Temple's inequality for Rydberg atoms with blockade on a graph of six sites and eight bonds

The bonds ⟨ij⟩ are 1–2, 1–3, 2–3, 2–4, 3–4, 3–5, 3–6, 5–6. Each atom is 0 or 1 (excited, at energy δ), and bonded atoms are never both excited. Each allowed flip has amplitude −g. Enclose the lowest eigenvalue E₀ for
  (a) g = 1 on sites 2, 3 and 2 elsewhere; δ = −4 on site 3, −1 on sites 5, 6 and −2 elsewhere
  (b) g = 1; δ = 1

Bounds on energies and overlaps are rounded outwards (lower ones down, upper ones up). Percentages come from the rounded numbers as printed.

(a) No off-diagonal element is positive, so by Perron–Frobenius some ground state is nonnegative and has every symmetry. Up to the site permutations (1 4) and (5 6), the amplitudes (with their weights) are ψ₁ on 000000 (1), ψ₂ on 100000 (2), ψ₃ on 010000 (1), ψ₄ on 001000 (1), ψ₅ on 000010 (2), ψ₆ on 100100 (1), ψ₇ on 100010 (4), ψ₈ on 010010 (2), ψ₉ on 100110 (2). The weight w counts the configurations that share an amplitude. H is symmetric for the squared norm Σ wψ², and ⟨H⟩ = Σ wψ(Hψ)/Σ wψ². On the amplitudes, H acts as
  (Hψ)₁ = −4ψ₂ − ψ₃ − ψ₄ − 4ψ₅
  (Hψ)₂ = −2ψ₁ − 2ψ₂ − 2ψ₆ − 4ψ₇
  (Hψ)₃ = −ψ₁ − 2ψ₃ − 4ψ₈
  (Hψ)₄ = −ψ₁ − 4ψ₄
  (Hψ)₅ = −2ψ₁ − ψ₅ − 4ψ₇ − ψ₈
  (Hψ)₆ = −4ψ₂ − 4ψ₆ − 4ψ₉
  (Hψ)₇ = −2ψ₂ − 2ψ₅ − 3ψ₇ − 2ψ₉
  (Hψ)₈ = −2ψ₃ − ψ₅ − 3ψ₈
  (Hψ)₉ = −2ψ₆ − 4ψ₇ − 5ψ₉

Delete row and column 9. What is left maps (4, 5, 2, 1, 3, 5, 3, 2) to (−35, −40, −16, −8, −25, −40, −25, −13), so none of its levels is below the smallest entry-by-entry ratio of the second vector to the first (Barta). By interlacing, the second level of these equations is at least β = −35/4. Then ⟨(H − E₀)(H − β)⟩ ≥ 0 gives E₀ ≥ ⟨H⟩ − σ²/(β − ⟨H⟩), for a state of variance σ² with ⟨H⟩ < β (Temple), while E₀ ≤ ⟨H⟩.

ψ = (1, 2, 0, 0, 1, 3, 2, 0, 3) has Hψ = (−12, −20, −1, −1, −11, −32, −18, −1, −29), and
  ⟨ψ|ψ⟩ = 1 + 8 + 2 + 9 + 16 + 18 = 54
  ⟨ψ|Hψ⟩ = −12 − 80 − 22 − 96 − 144 − 174 = −528
  ⟨Hψ|Hψ⟩ = 144 + 800 + 1 + 1 + 242 + 1024 + 1296 + 2 + 1682 = 5192
So ⟨H⟩ = −528/54 = −88/9 ≤ −9.7777 and σ² = 5192/54 − (528/54)² ≈ 0.5432. In terms of the three sums, Temple's bound is (β⟨ψ|Hψ⟩ − ⟨Hψ|Hψ⟩)/(β⟨ψ|ψ⟩ − ⟨ψ|Hψ⟩), so E₀ ≥ [−(35/4)·(−528) − 5192]/[−(35/4)·54 + 528] = −1144/111 ≥ −10.3064.

ψ = (6, 9, 1, 1, 5, 15, 8, 1, 13) has Hψ = (−58, −92, −12, −10, −50, −148, −78, −10, −127), and
  ⟨ψ|ψ⟩ = 36 + 162 + 1 + 1 + 50 + 225 + 256 + 2 + 338 = 1071
  ⟨ψ|Hψ⟩ = −348 − 1656 − 12 − 10 − 500 − 2220 − 2496 − 20 − 3302 = −10564
  ⟨Hψ|Hψ⟩ = 3364 + 16928 + 144 + 100 + 5000 + 21904 + 24336 + 200 + 32258 = 104234
So ⟨H⟩ = −10564/1071 ≤ −9.8636 and σ² = 104234/1071 − (10564/1071)² ≈ 0.0318. Then E₀ ≥ [−(35/4)·(−10564) − 104234]/[−(35/4)·1071 + 10564] ≥ −9.8923. This state's squared overlap with the ground state is at least (β − ⟨H⟩)/(β − E₀) (Eckart), and so by the lower bound at least 0.974.

Hence −9.8923 ≤ E₀ ≤ −9.8636, a gap of 0.59% of the trial energy's depth below the best unsymmetrized configuration (at −5). Numerically (uncertified) E₀ ≈ −9.8678, so the lower bound has 85% of the slack.

(b) Now
  (Hψ)₁ = −2ψ₂ − ψ₃ − ψ₄ − 2ψ₅
  (Hψ)₂ = −ψ₁ + ψ₂ − ψ₆ − 2ψ₇
  (Hψ)₃ = −ψ₁ + ψ₃ − 2ψ₈
  (Hψ)₄ = −ψ₁ + ψ₄
  (Hψ)₅ = −ψ₁ + ψ₅ − 2ψ₇ − ψ₈
  (Hψ)₆ = −2ψ₂ + 2ψ₆ − 2ψ₉
  (Hψ)₇ = −ψ₂ − ψ₅ + 2ψ₇ − ψ₉
  (Hψ)₈ = −ψ₃ − ψ₅ + 2ψ₈
  (Hψ)₉ = −ψ₆ − 2ψ₇ + 3ψ₉

Delete row and column 1. What is left maps (3, 1, 1, 2, 3, 2, 1, 2) to (−4, −1, 1, −3, −4, −3, −1, −1), so β = −3/2.

ψ = (4, 2, 2, 1, 2, 1, 1, 1, 1) has Hψ = (−11, −5, −4, −3, −5, −4, −3, −2, 0), and
  ⟨ψ|ψ⟩ = 16 + 8 + 4 + 1 + 8 + 1 + 4 + 2 + 2 = 46
  ⟨ψ|Hψ⟩ = −44 − 20 − 8 − 3 − 20 − 4 − 12 − 4 = −115
  ⟨Hψ|Hψ⟩ = 121 + 50 + 16 + 9 + 50 + 16 + 36 + 8 = 306
So ⟨H⟩ = −115/46 = −5/2 = −2.5 and σ² = 306/46 − (115/46)² ≈ 0.4022. Then E₀ ≥ [−(3/2)·(−115) − 306]/[−(3/2)·46 + 115] = −267/92 ≥ −2.9022.

ψ = (16, 8, 6, 4, 7, 4, 4, 3, 2) has Hψ = (−40, −20, −16, −12, −20, −12, −9, −7, −6), and
  ⟨ψ|ψ⟩ = 256 + 128 + 36 + 16 + 98 + 16 + 64 + 18 + 8 = 640
  ⟨ψ|Hψ⟩ = −640 − 320 − 96 − 48 − 280 − 48 − 144 − 42 − 24 = −1642
  ⟨Hψ|Hψ⟩ = 1600 + 800 + 256 + 144 + 800 + 144 + 324 + 98 + 72 = 4238
So ⟨H⟩ = −1642/640 = −821/320 ≤ −2.5656 and σ² = 4238/640 − (1642/640)² ≈ 0.0394. Then E₀ ≥ [−(3/2)·(−1642) − 4238]/[−(3/2)·640 + 1642] = −1775/682 ≥ −2.6027. This state's squared overlap with the ground state is at least 0.966.

Hence −2.6027 ≤ E₀ ≤ −2.5656, a gap of 1.4% of the trial energy's depth below the best unsymmetrized configuration (at 0). Numerically E₀ ≈ −2.5731, so the lower bound has 80% of the slack.